Enclosing the natural occupation numbers of methanesulfonic acid

Methanesulfonic acid, CH₄O₃S, has the SMILES CS(=O)(=O)O, whose order numbers its heavy atoms. The conformer taken has these (x, y, z) in Å: C1 (0.37, −0.34, 1.01), S2 (0.11, −0.03, −0.70), O3 (0.15, −1.29, −1.41), O4 (0.93, 1.08, −1.13), O5 (−1.42, 0.49, −0.65), H on C1 (1.37, −0.76, 1.11), H on C1 (0.30, 0.59, 1.57), H on C1 (−0.37, −1.06, 1.36), H on O5 (−1.45, 1.33, −1.15). Ĥ is the Coulomb Hamiltonian of 32 electrons (18 more are frozen) in 17 orbitals: 10a² 11a² 12a² 13a² 14a² 15a² 16a² 17a² 18a² 19a² 20a² 21a² 22a² 23a² 24a² 25a² of Hartree–Fock (RHF) in cc-pVDZ, and the lowest of the 8 virtual combinations closest to the STO-3G space. Its rounded integrals define a finite-basis problem, not the continuum one. Energies are in mEh, with totals counted from E(RHF) = −662.234 Eh. The Fock levels are 10a −1515 (35% on S2), 11a −1396 (49% on O5), 12a −1360, 13a −1065 (44% on C1), 14a −875 (27% on O5), 15a −750 (28% on O5), 16a −715, 17a −691 (31% on O3), 18a −646 (26% on O5), 19a −623 (43% on C1), 20a −610 (31% on C1), 21a −571 (60% on O5), 22a −519 (42% on O4), 23a −496, 24a −481 (38% on O3), 25a −472 (51% on O3) and 26a 330 (47% on S2). Percentages are uncertified weights of orbitals on atoms and, below, of vectors in excitations i → a of the RHF determinant (only the largest are listed).

ψ is the lowest of 153 ¹A states (in C₁), and n₁ ≥ … ≥ n₁₇ are the eigenvalues of its spin-summed one-electron density matrix. Given sharp floors L under its energy and β under the next level, bound them from the energies E and occupations of trial states φ: the normalized Møller–Plesset wavefunctions through a given order. Bounds are rounded outwards. Widths are taken from the printed bounds; other table entries, intermediate steps and diagnostics use unrounded values.

The margin (±) from Weyl's inequality is rounded up.

The second ¹A level (38% 21a → 26a), rounded down, is β = 446. A verified Cholesky factorization of Ĥ − β plus a rank-one term proves that only ψ lies below it (this step needs the whole matrix, and is not timed below). A converged Temple bound gives L ≈ −14.8943. By Eckart, the angle between φ and ψ has sin²θ ≤ (E − L)/(β − L). Half of any orbital's occupation is a probability, sin²α, and no measurement separates two states by more than their angle, so α moves by at most θ. By min–max this holds for each n_k.

Order 1 lies 1.1519 above L, so θ ≤ arcsin √(1.1519/460.894) ≈ 0.05002. Its n₁₇ = 0.0105 has α = 0.0725, so ψ's lies between 2 sin²(0.0725 − θ) and 2 sin²(0.0725 + θ), in [0.001, 0.030]. Its n₁₆ = 1.99300 has α = 1.5116, so ψ's lies between 2 sin²(1.5116 − θ) and 2 sin²(1.5116 + θ), in [1.976, 2]. Weyl's inequality with the trace distance gives only n₁₇ = 0.0105 ± 0.100, which does not even prove it positive. The last column divides by the uncertified true n₁₇ = 0.0184.
φ | dimension | ms to find φ | E − L | θ ≤ | true θ (uncertified) | n₁₆ of φ | of ψ | n₁₇ of φ | of ψ | width/n₁₇
RHF | 1 | <0.1 | 14.9 | 0.181 | 0.097 | 2 | [1.935, 2] | 0 | [0, 0.065] | 3.5
order 1 | 153 | 0.3 | 1.15 | 0.0501 | 0.030 | 1.9930 | [1.976, 2] | 0.0105 | [0.001, 0.030] | 1.6
order 2 | 153 | 0.4 | 0.135 | 0.0172 | 0.011 | 1.9882 | [1.982, 1.993] | 0.0155 | [0.010, 0.023] | 0.71
order 3 | 153 | 0.5 | 0.0185 | 0.00634 | 0.0044 | 1.9864 | [1.9842, 1.9884] | 0.0174 | [0.0151, 0.0199] | 0.26
order 4 | 153 | 0.6 | 0.00272 | 0.00244 | 0.0017 | 1.9857 | [1.9848, 1.9865] | 0.0180 | [0.0171, 0.0190] | 0.10
order 6 | 153 | 0.7 | 6.51×10⁻⁵ | 0.000376 | 0.00028 | 1.9853 | [1.98520, 1.98546] | 0.0184 | [0.01821, 0.01851] | 0.016

With order 6's θ ≤ 0.000376, the largest occupations are:
occupation | φ's natural orbital | in φ | α | in ψ
n₁ | 44% 13a | 2.00000 | 1.57049 | [1.999999, 2]
n₂ | 47% 20a | 2.00000 | 1.56992 | [1.999996, 2]
n₃ | 51% 25a | 2.00000 | 1.56942 | [1.999993, 1.999999]
n₄ | 35% 12a | 1.99999 | 1.56907 | [1.999991, 1.999997]
n₅ | 27% 12a | 1.99999 | 1.56885 | [1.999989, 1.999996]
n₆ | 38% 10a | 1.99999 | 1.56850 | [1.999985, 1.999993]
n₇ | 50% 19a | 1.99998 | 1.56778 | [1.999977, 1.999987]
n₈ | 28% 18a | 1.99997 | 1.56719 | [1.999968, 1.999980]
n₉ | 27% 17a | 1.99994 | 1.56545 | [1.999934, 1.999951]
n₁₀ | 34% 11a | 1.99988 | 1.56309 | [1.999869, 1.999893]
n₁₁ | 55% 15a | 1.99983 | 1.56155 | [1.999814, 1.999843]

Provably none lies between 0.02 and 1.98, a common rule for choosing active orbitals. Lowering L by 0.1 would widen n₁₇ to [0.013, 0.025], by 1 to [0.004, 0.041] and by 10 to [0, 0.116].

Varying S2–O4 (moving its two sides rigidly), with new orbitals, order 6 gives:
S2–O4 | E − L | β − L | θ ≤ | n₁₆ of φ | of ψ | n₁₇ of φ | of ψ
1.30 Å | 4.10×10⁻⁵ | 488 | 0.000290 | 1.9884 (22a) | [1.98833, 1.98852] | 0.0151 (26a) | [0.01500, 0.01521]
1.45 Å | 6.51×10⁻⁵ | 461 | 0.000376 | 1.9853 (22a) | [1.98520, 1.98546] | 0.0184 (26a) | [0.01821, 0.01851]
1.70 Å | 0.000646 | 318 | 0.00143 | 1.9799 (23a) | [1.9793, 1.9805] | 0.0260 (26a) | [0.0253, 0.0267]
2.00 Å | 0.0101 | 130 | 0.00883 | 1.9534 (25a) | [1.947, 1.959] | 0.0593 (26a) | [0.053, 0.066]
2.30 Å | 0.456 | 55 | 0.0916 | 1.9790 (25a) | [1.925, 2] | 0.0522 (26a) | [0.009, 0.127]

So n₁₇ rises at each step up to 2.00 Å.